Density-matrix bounds for cyclopropanone (C₃H₄O) as the C1–O bond stretches, (8e, 8o)

The model geometry is C2v, with these bond lengths in Å: C1–O 1.19; C1–C2, C1–C3 1.46; C2–C3 1.54; C2–H1, C2–H2, C3–H3, C3–H4 1.08. Angle: H1–C2–C3 118°. Dihedrals: C1–C2–C3–H3 −108°, O–C1–C2–C3 180°. From there C1–O is set to r = 1, 1.19, 1.4, 1.7, 2, 2.4 and 3 Å, the pieces moving rigidly. At each point H is the Coulomb Hamiltonian of 8 electrons in the 8 natural orbitals of a ¹A₁ CASSCF/6-31G solution, with 11 inner orbitals (6 a₁, 1 a₂, 1 b₁, 3 b₂) kept full. This finite model is defined by its integrals in double precision, and its lower bounds say nothing about the continuum.

Orbitals at 1.19 Å (C2v labels; main atomic weights):
1 (a₁): σ(C1–C2, C1–C3); C2/C3 2p 49%, C1 2s 35%
2 (a₁): σ(C1–O); O 2p 62%, C1 2p 26%
3 (b₂): σ(C1–C2, C1–C3); C1 2p 49%, C2/C3 2p 43%
4 (b₁): π(C1–O); O 2p 63%, C1 2p 36%
5 (b₁): π*(C1–O); C1 2p 59%, O 2p 36%
6 (a₁): σ*(C–O, C–C); C1 2s 52%, O 2p 16%
7 (b₂): σ*(C1–C2, C1–C3); C1 2p 42%, C2/C3 2p 39%
8 (a₁): σ*(C–O, C–C); C1 2p 44%, C2/C3 2p 19%, C2/C3 2s 11%

E(r) is H's lowest singlet eigenvalue, in millihartree (mEh) from −190.631 hartree. The correlation energy will mean its depth below the restricted Hartree–Fock solution of H that is reached from Φ, the closed-shell determinant of these orbitals with most weight in that state. How do the lower bounds hold up along this path, and do MP2 or coupled cluster fall below them?

Energy bounds are rounded outwards (lower ones down, upper ones up), and MP2, CCSD and CCSD(T) energies towards E. The bounds' gaps, and the percentages that follow, come from the printed numbers.

⟨H⟩ is linear in the one- and two-electron density matrices (the moments), so its minimum under conditions that every state obeys is a lower bound, here certified in interval arithmetic. The minimizing moments are called the optimum. With annihilators a, occupations n = a†a and their total N, ⟨B†B⟩ ≥ 0 for any linear combination B of monomials aa (D), a†a† (Q) or a†a (G). For aaa (T1) or a†aa (T2), the three-electron terms cancel in ⟨B†B + BB†⟩ ≥ 0. The moments are spin-invariant, and obey the sum rules ⟨X(N − 8)⟩ = ⟨XS_z⟩ = 0 for X = 1 or a†a.

Full CI gives the trial state Ψ (¹A₁), which is numerically exact, so the gaps below are the lower bounds' own slack.
r | natural occupations | weight of Φ | correlation energy | E ≤
1 Å | 1.99 1.98 1.98 1.96 0.04 0.02 0.02 0.01 | 0.96 | 94.9 | 14.204
1.19 Å | 1.98 1.98 1.97 1.93 0.07 0.03 0.02 0.01 | 0.93 | 120 | −120.634
1.4 Å | 1.98 1.97 1.96 1.88 0.12 0.05 0.03 0.02 | 0.90 | 151 | −104.481
1.7 Å | 1.98 1.97 1.89 1.77 0.23 0.11 0.03 0.02 | 0.82 | 184 | −22.72
2 Å | 1.98 1.97 1.76 1.55 0.45 0.24 0.03 0.02 | 0.67 | 178 | 43.36
2.4 Å | 1.98 1.97 1.46 1.20 0.80 0.54 0.03 0.02 | 0.41 | 169 | 82.73
3 Å | 1.98 1.97 1.17 1.04 0.96 0.83 0.03 0.02 | 0.24 | 175 | 94.474

Lower bounds, with each gap as a share of the correlation energy:
r | DQ | DQG | DQG+T1 | DQG+T1+T2
1 Å | −303 (334%) | 1.10 (14%) | 11.19 (3.2%) | 13.991 (0.22%)
1.19 Å | −540 (349%) | −137.02 (14%) | −125.04 (3.7%) | −121.068 (0.36%)
1.4 Å | −653 (363%) | −125.1 (14%) | −111.29 (4.5%) | −105.461 (0.65%)
1.7 Å | −848 (449%) | −50.1 (15%) | −33.72 (6.0%) | −25.23 (1.4%)
2 Å | −1007 (590%) | 13.7 (17%) | 30.34 (7.3%) | 39.52 (2.2%)
2.4 Å | −1112 (707%) | 57.9 (15%) | 72.35 (6.1%) | 80.26 (1.5%)
3 Å | −1206 (743%) | 75.25 (11%) | 87.76 (3.8%) | 93.623 (0.49%)
mean seconds | 0.1 | 0.3 | 0.5 | 3.2

Next is the DQG optimum, uncertified. An eigenvalue is the least value of a condition's mean square over B with coefficients of norm 1 (– if above −10⁻⁵).
r | DQG gap | largest difference from Ψ's occupations | T1 eigenvalue | T2 eigenvalue | gap closed by T1
1 Å | 13.104 | 0.0048 | −0.0056 | −0.0091 | 77%
1.19 Å | 16.386 | 0.0079 | −0.0081 | −0.013 | 73%
1.4 Å | 20.619 | 0.012 | −0.010 | −0.017 | 67%
1.7 Å | 27.38 | 0.021 | −0.020 | −0.031 | 60%
2 Å | 29.66 | 0.066 | −0.030 | −0.051 | 56%
2.4 Å | 24.83 | 0.073 | −0.048 | −0.071 | 58%
3 Å | 19.224 | 0.066 | −0.051 | −0.071 | 65%

At 1.19 Å, Ψ has the leading weights |22220000⟩ 0.933, |22202000⟩ 0.027, |21211100⟩ 0.0082 (digits are occupations of that point's natural orbitals, in order). The DQG optimum violates T1, for example on orbitals 1 [σ(C1–C2, C1–C3)], 4 [π(C1–O)] and 5 [π*(C1–O)]. Take B₁ = a₅↑a₁↓a₁↑ and B₂ = a₅↑a₄↓a₄↑ (braces are anticommutators).
rounded mean of | Ψ | DQG
{B₁†, B₁} = n₁↑n₁↓n₅↑ + (1−n₁↑)(1−n₁↓)(1−n₅↑) = 1 − n₁↑ − n₁↓ − n₅↑ + n₁↑n₁↓ + n₁↑n₅↑ + n₁↓n₅↑ | 0.0363 | 0.0313
{B₂†, B₂} = n₄↑n₄↓n₅↑ + (1−n₄↑)(1−n₄↓)(1−n₅↑) | 0.0009 | −0.0006
{B₁†, B₂} = [n₅↑ + (1−n₅↑)]a†₁↑a†₁↓a₄↓a₄↑ = a†₁↑a†₁↓a₄↓a₄↑ | 0.0036 | 0.0089
The last column's −0.0006 for B₂ is already impossible, and the cross term makes it worse. For B = B₁ − 3B₂, ⟨B†B + BB†⟩ = 0.0313 − 9×0.0006 − 6×0.0089 = −0.0275, against 0.0228 in Ψ. Alone, this 2×2 block gives E ≥ −136.80, closing 1.3% of the gap.

That optimum also violates T2, for example on orbitals 2 [σ(C1–O)], 3 [σ(C1–C2, C1–C3)] and 6, 8 [σ*(C–O, C–C)]. Take B₁ = a†₃↓a₆↑a₂↑ and B₂ = a†₃↓a₈↑a₂↑.
rounded mean of | Ψ | DQG
{B₁†, B₁} = n₂↑(1−n₃↓)n₆↑ + (1−n₂↑)n₃↓(1−n₆↑) = n₃↓ − n₂↑n₃↓ + n₂↑n₆↑ − n₃↓n₆↑ | 0.0065 | 0.0043
{B₂†, B₂} = n₂↑(1−n₃↓)n₈↑ + (1−n₂↑)n₃↓(1−n₈↑) | 0.0087 | 0.0034
{B₁†, B₂} = [n₂↑(1−n₃↓) − (1−n₂↑)n₃↓]a†₆↑a₈↑ = (n₂↑ − n₃↓)a†₆↑a₈↑ | 0.0060 | 0.0055
In the last column the cross term's size exceeds the Cauchy–Schwarz limit √(0.0043×0.0034) = 0.0038. For B = B₁ − B₂, ⟨B†B + BB†⟩ = 0.0043 + 0.0034 − 2×0.0055 = −0.0033, against 0.0032 in Ψ. Alone, this 2×2 block gives E ≥ −136.95, closing 0.4% of the gap.

At 2 Å, where the DQG gap is largest in mEh, Ψ has the leading weights |22220000⟩ 0.670, |22202000⟩ 0.145, |22111100⟩ 0.069. The DQG optimum violates T1, for example on orbitals 3 [σ(C1–O)], 4 [π(C1–O)], 5 [π*(C1–O)] and 6 [σ*(C1–O)]. Take B₁ = a₆↓a₄↑a₃↑ and B₂ = a₅↑a₄↓a₄↑.
rounded mean of | Ψ | DQG
{B₁†, B₁} = n₃↑n₄↑n₆↓ + (1−n₃↑)(1−n₄↑)(1−n₆↓) = 1 − n₃↑ − n₄↑ − n₆↓ + n₃↑n₄↑ + n₃↑n₆↓ + n₄↑n₆↓ | 0.006 | 0.001
{B₂†, B₂} = n₄↑n₄↓n₅↑ + (1−n₄↑)(1−n₄↓)(1−n₅↑) | 0.003 | −0.004
{B₁†, B₂} = −[n₄↑ + (1−n₄↑)]a†₃↑a†₆↓a₅↑a₄↓ = −a†₃↑a†₆↓a₅↑a₄↓ | 0.000 | 0.014
The last column's −0.004 for B₂ is already impossible, and the cross term makes it worse. For B = B₁ − B₂, ⟨B†B + BB†⟩ = 0.001 − 0.004 − 2×0.014 = −0.031, against 0.009 in Ψ. Alone, this 2×2 block gives E ≥ 14.5, closing 2.7% of the gap.

That optimum also violates T2, for example on orbitals 3 [σ(C1–O)], 4 [π(C1–O)], 5 [π*(C1–O)] and 6 [σ*(C1–O)]. Take B₁ = a†₃↓a₄↑a₃↑ and B₂ = a†₅↓a₆↑a₃↑.
rounded mean of | Ψ | DQG
{B₁†, B₁} = n₃↑(1−n₃↓)n₄↑ + (1−n₃↑)n₃↓(1−n₄↑) = n₃↓ − n₃↑n₃↓ + n₃↑n₄↑ − n₃↓n₄↑ | 0.004 | 0.002
{B₂†, B₂} = n₃↑(1−n₅↓)n₆↑ + (1−n₃↑)n₅↓(1−n₆↑) | 0.006 | −0.003
{B₁†, B₂} = [n₃↑ + (1−n₃↑)]a†₄↑a†₅↓a₆↑a₃↓ = a†₄↑a†₅↓a₆↑a₃↓ | 0.000 | −0.014
The last column's −0.003 for B₂ is already impossible, and the cross term makes it worse. For B = B₁ + B₂, ⟨B†B + BB†⟩ = 0.002 − 0.003 − 2×0.014 = −0.029, against 0.010 in Ψ. Alone, this 2×2 block gives E ≥ 14.5, closing 2.7% of the gap.

At 3 Å, Ψ has the leading weights |22220000⟩ 0.241, |22111100⟩ 0.228, |22202000⟩ 0.212. The DQG optimum violates T1, for example on orbitals 3 [σ(C1–O)], 4 [π(C1–O)], 5 [π*(C1–O)] and 6 [σ*(C1–O)]. Take B₁ = a₆↑a₄↓a₄↑ and B₂ = a₅↑a₄↑a₃↓.
rounded mean of | Ψ | DQG
{B₁†, B₁} = n₄↑n₄↓n₆↑ + (1−n₄↑)(1−n₄↓)(1−n₆↑) = 1 − n₄↑ − n₄↓ − n₆↑ + n₄↑n₄↓ + n₄↑n₆↑ + n₄↓n₆↑ | 0.372 | 0.454
{B₂†, B₂} = n₃↓n₄↑n₅↑ + (1−n₃↓)(1−n₄↑)(1−n₅↑) | 0.157 | 0.063
{B₁†, B₂} = −[n₄↑ + (1−n₄↑)]a†₄↓a†₆↑a₅↑a₃↓ = −a†₄↓a†₆↑a₅↑a₃↓ | −0.239 | −0.198
In the last column the cross term's size exceeds the Cauchy–Schwarz limit √(0.454×0.063) = 0.169. For B = B₁ + 2B₂, ⟨B†B + BB†⟩ = 0.454 + 4×0.063 − 4×0.198 = −0.086, against 0.044 in Ψ. Alone, this 2×2 block, the better of two tried, gives E ≥ 75.33, closing 0.4% of the gap.

MP2, CCSD (iterated from the CISD amplitudes) and CCSD(T) are floating-point values for the same H, on the restricted Hartree–Fock solution that Φ relaxes to. A value below a lower bound is marked with the first rung that shows it. A – means that the method was not run, the reference being too poor, or did not converge. A ? means that the printed bounds do not decide. Unmarked values lie above E.
r | HOMO–LUMO gap (hartree) | MP2 | CCSD | CCSD(T)
1 Å | 0.93 | 33.6 | 14.62 | 14.358
1.19 Å | 0.80 | −97.6 | −119.64 | −120.22
1.4 Å | 0.63 | −78.1 | −101.7 | −103.40
1.7 Å | 0.50 | 44.4 | −11.6 | −23.84 ?
2 Å | 0.50 | 166.0 | 60.4 | 33.0 < DQG+T1+T2
2.4 Å | 0.48 | 212.6 | – | –
3 Å | 0.47 | 233.6 | – | –
CCSD(T) is below this H's exact energy at 2 Å, by at least 39.52 − 33.0 = 6.52 mEh (3.7% of the correlation energy).

One point's lower bound and another's upper bound enclose E(3 Å) − E(1.19 Å), which the trial energies put at 215.108.
conditions | at least | at most | width over that
DQG | 75.25 − (−120.634) = 195.884 | 94.474 − (−137.02) = 231.494 | 17%
DQG+T1 | 87.76 − (−120.634) = 208.394 | 94.474 − (−125.04) = 219.514 | 5.2%
DQG+T1+T2 | 93.623 − (−120.634) = 214.257 | 94.474 − (−121.068) = 215.542 | 0.60%
DQG+T1 proves that 1.19 Å is the lowest of these points in this orbital space, whereas DQG cannot rule out 1.4 Å.